Delsarte–Yudin bounds for 57 axes on ℝP² with the image-screened repulsion 1/r − 1/√(r² + 0.04)

N = 57 undirected axes in ℝ³ act as classical particles. Two at an angle θ have the distance r = sin θ. The energy E sums 1/r − 1/√(r² + 0.04) over all 1596 pairs, and E₀ is its minimum.

Bounds are rounded outwards (lower ones down, upper ones up). Gaps come from the printed bounds.

Write 1/r − 1/√(r² + 0.04) as f(t), with t = cos²θ. The zonal polynomials of ℝP² are P₁ = (3t − 1)/2, P₂ = (35t² − 30t + 3)/8, P₃ = (231t³ − 315t² + 105t − 5)/16, P₄ = (6435t⁴ − 12012t³ + 6930t² − 1260t + 35)/128, P₅ = (46189t⁵ − 109395t⁴ + 90090t³ − 30030t² + 3465t − 63)/256, P₆ = (676039t⁶ − 1939938t⁵ + 2078505t⁴ − 1021020t³ + 225225t² − 18018t + 231)/1024, … By the addition theorem, each structure factor S_k = 1 + (2/57) Σ_pairs P_k(t) is a sum of squares. For h = Σ c_k P_k,
E = 1624.5 c₀ − 28.5 h(1) + Σ_pairs (f − h) + 28.5 Σ_(k≥1) c_k S_k,
so E₀ ≥ 1624.5 c₀ − 28.5 h(1) if h ≤ f and c₁, c₂, … ≥ 0.

Where should h touch f? The uniform moments are ⟨t^j⟩ = 1/3, 1/5, 1/7, 1/9, 1/11, 1/13, 1/15, 1/17, 1/19, … If S₁ to S_m vanished, a particle's 56 partners would have Σ t^j = 57⟨t^j⟩ − 1 = 18, 52/5, 50/7, 16/3, 46/11, 44/13, 14/5, 40/17, 2, … up to j = m. Rule m, the Gauss or Radau quadrature for these sums, puts w partners at each root t of a polynomial. As f's derivatives are nonnegative, its Hermite interpolant there is an h ≤ f. Each has c_k ≥ 0, and proves E₀ ≥ 28.5 Σ w f. The last column is the rule's own 1 + Σ w P_(m+1)(t), which no real configuration can make negative. All entries are calculated from the unrounded t and w.
m | polynomial | t (w) | f(t) | lower bound | S_(m+1)
1 | 28t − 9 | 9/28 (56) | 0.03427 | 54.6 | −20
2 | t(45t − 26) | 0 (24.85), 0.578 (31.15) | 0.01942, 0.06810 | 74.2 | −16
3 | 595t² − 490t + 47 | 0.111 (36.41), 0.713 (19.59) | 0.02308, 0.1177 | 89.6 | −14
4 | t(987t² − 1050t + 215) | 0 (15.84), 0.277 (26.67), 0.787 (13.49) | 0.01942, 0.03123, 0.1787 | 101.2 | −12
5 | 1617t³ − 2100t² + 665t − 30 | 0.054 (25.96), 0.414 (20.07), 0.830 (9.97) | 0.02107, 0.04248, 0.2438 | 109.17 | −9.6
6 | t(2574t³ − 3927t² + 1680t − 175) | 0 (11.51), 0.154 (21.06), 0.516 (15.56), 0.856 (7.87) | 0.01942, 0.02483, 0.05591, 0.3035 | 114.11 | −7.5
7 | 62205t⁴ − 108108t³ + 57750t² − 9660t + 245 | 0.031 (19.74), 0.252 (17.16), 0.585 (12.45), 0.870 (6.64) | 0.02033, 0.02975, 0.06975, 0.3484 | 116.70 | −5.0
8 | t(85085t⁴ − 163020t³ + 102102t² − 23100t + 1365) | 0 (8.69), 0.090 (16.54), 0.326 (14.16), 0.623 (10.53), 0.876 (6.08) | 0.01942, 0.02231, 0.03465, 0.08018, 0.3713 | 117.673 | −1.1
9 | 92378t⁵ − 182325t⁴ + 120120t³ − 30030t² + 2310t − 21 | 0.010 (12.2), 0.115 (14.34), 0.342 (13.25), 0.629 (10.2), 0.877 (6.01) | 0.01972, 0.02324, 0.03588, 0.08186, 0.3737 | 117.756 | 8.2
At m = 10, the rule has a root outside (0, 1). Rule 9 has S₁₁ = 3.4, S₁₂ = −6.3, S₁₃ = 3.9, S₁₄ = −2.1, S₁₅ = 2.3.

For an explicit h of degree 5, round the nodes to 0.05, 0.05, 0.4, 0.4, 0.85, 0.85 (doubled where h is tangent). Calculated unrounded and shown to 5 decimals, f's divided differences are
order 0: 0.02094, 0.02094, 0.04099, 0.04099, 0.28783, 0.28783
order 1: 0.03239, 0.0573, 0.09927, 0.54853, 2.56937
order 2: 0.07115, 0.11991, 0.99836, 4.49077
order 3: 0.13932, 1.09806, 7.76092
order 4: 1.19843, 8.32858
order 5: 8.91269
h = 0.02094 + 0.03239(t − 0.05) + 0.07115(t − 0.05)² + 0.13932(t − 0.05)²(t − 0.4) + 1.19843(t − 0.05)²(t − 0.4)² + 8.91269(t − 0.05)²(t − 0.4)²(t − 0.85)
= 0.01681 + 0.14956t − 1.70544t² + 8.04027t³ − 14.39878t⁴ + 8.91269t⁵
= 0.08456 + 0.2525 P₁ + 0.27476 P₂ + 0.22041 P₃ + 0.13347 P₄ + 0.0494 P₅.
Here f − h = (t − 0.05)²(t − 0.4)²(t − 0.85)² f⁽⁶⁾(ξ)/720 ≥ 0, h(1) = 1.0151 and E₀ ≥ 108.4.

Rule 9 violates S₁₂ ≥ 0. Linear programs go further, with h ≤ f proved in interval arithmetic.
degree | k > 9 held at S_k ≈ 0 | nearest shells t (w) with w ≥ 0.01, uncertified | lower bound | next S_k ≤ −0.002 (k ≤ 28) | seconds
12 | 12 | 0.355 (11.85), 0.631 (10.04), 0.877 (6) | 117.772 | S₁₃ = −4.3 | 0.1
13 | 11, 12, 13 | 0.418 (5.57), 0.636 (9.52), 0.877 (5.96) | 117.814 | S₁₄ = −3.5 | 0.07
14 | 11, 12, 13, 14 | 0.508 (3.81), 0.647 (8.25), 0.878 (5.9) | 117.865 | S₁₅ = −2.7 | 0.1
15 | 11, 12, 13, 14, 15 | 0.559 (4.92), 0.661 (6.36), 0.878 (5.86) | 117.897 | S₁₆ = −1.2 | 0.08
28 | 11, 12, 13, 14, 15, 16, 19, 22, 23, 24, 25, 28 | 0.578 (5.68), 0.669 (5.25), 0.878 (5.85) | 117.907 | – | 0.2

The best of 1000 numerical descents has, numerically, the point group D3d, 13 kinds of site and the Delaunay coordinations 5 (×6), 6 (×51), with t from 0 to 0.902. Its verified energy gives 117.907 ≤ E₀ ≤ 118.376. Relative to the upper bound, the gap is 54% at degree 1, 37% at 2, 24% at 3, 15% at 4, 7.8% at 5, 3.6% at 6, 1.4% at 7, 0.59% at 8, 0.52% at 9, 0.51% at 12, 0.47% at 13, 0.43% at 14, 0.40% at 15 and 0.40% at 28.

Of the remaining gap of 0.469, Σ (f − h) supplies 54.5% (all shares are uncertified, and from unrounded values). Here the trial's pairs are assigned to the relaxed optimum's nearest shell in t, for the first 7 of 11:
r | partners, relaxed | partners, trial | share of gap
0.349 | 5.85 | 5.89 | 52.2%
0.576 | 5.25 | 5.37 | 2.0%
0.650 | 5.68 | 5.89 | 0.3%
0.774 | 0.93 | 2.21 | under 0.1%
0.809 | 9.07 | 6.95 | under 0.1%
0.868 | 4.59 | 4.84 | under 0.1%
0.931 | 3.35 | 4.53 | under 0.1%
The S_k supply 45.5%, with 14.5% from those that the next table leaves out. Forbidding P_k at degree 28 adds the last column to the relative gap. A 0 means zero within the solvers' tolerance.
k | c_k | relaxed S_k | trial S_k | share of gap | loss
1 | 0.315 | 0 | 0.00091 | 1.7% | 70%
2 | 0.358 | 0 | 0.0011 | 2.5% | 49%
7 | 0.0348 | 0 | 0.019 | 4.1% | 2.7%
8 | 0.00927 | 0 | 0.085 | 4.8% | 0.87%
9 | 0 | 0.67 | 1.6 | 0% | 0
10 | 0 | 7.8 | 5.7 | 0% | 0
11 | 0.00288 | 0 | 0.73 | 12.8% | 0.077%
12 | 0.00474 | 0 | 0.18 | 5.1% | 0.084%

No slack term can exceed the gap, so a ground state has every r ≥ 0.2 (by interval bounds on the last f − h; the trial's least is 0.313) and S₁ ≤ 0.469/(28.5c₁) ≤ 0.053.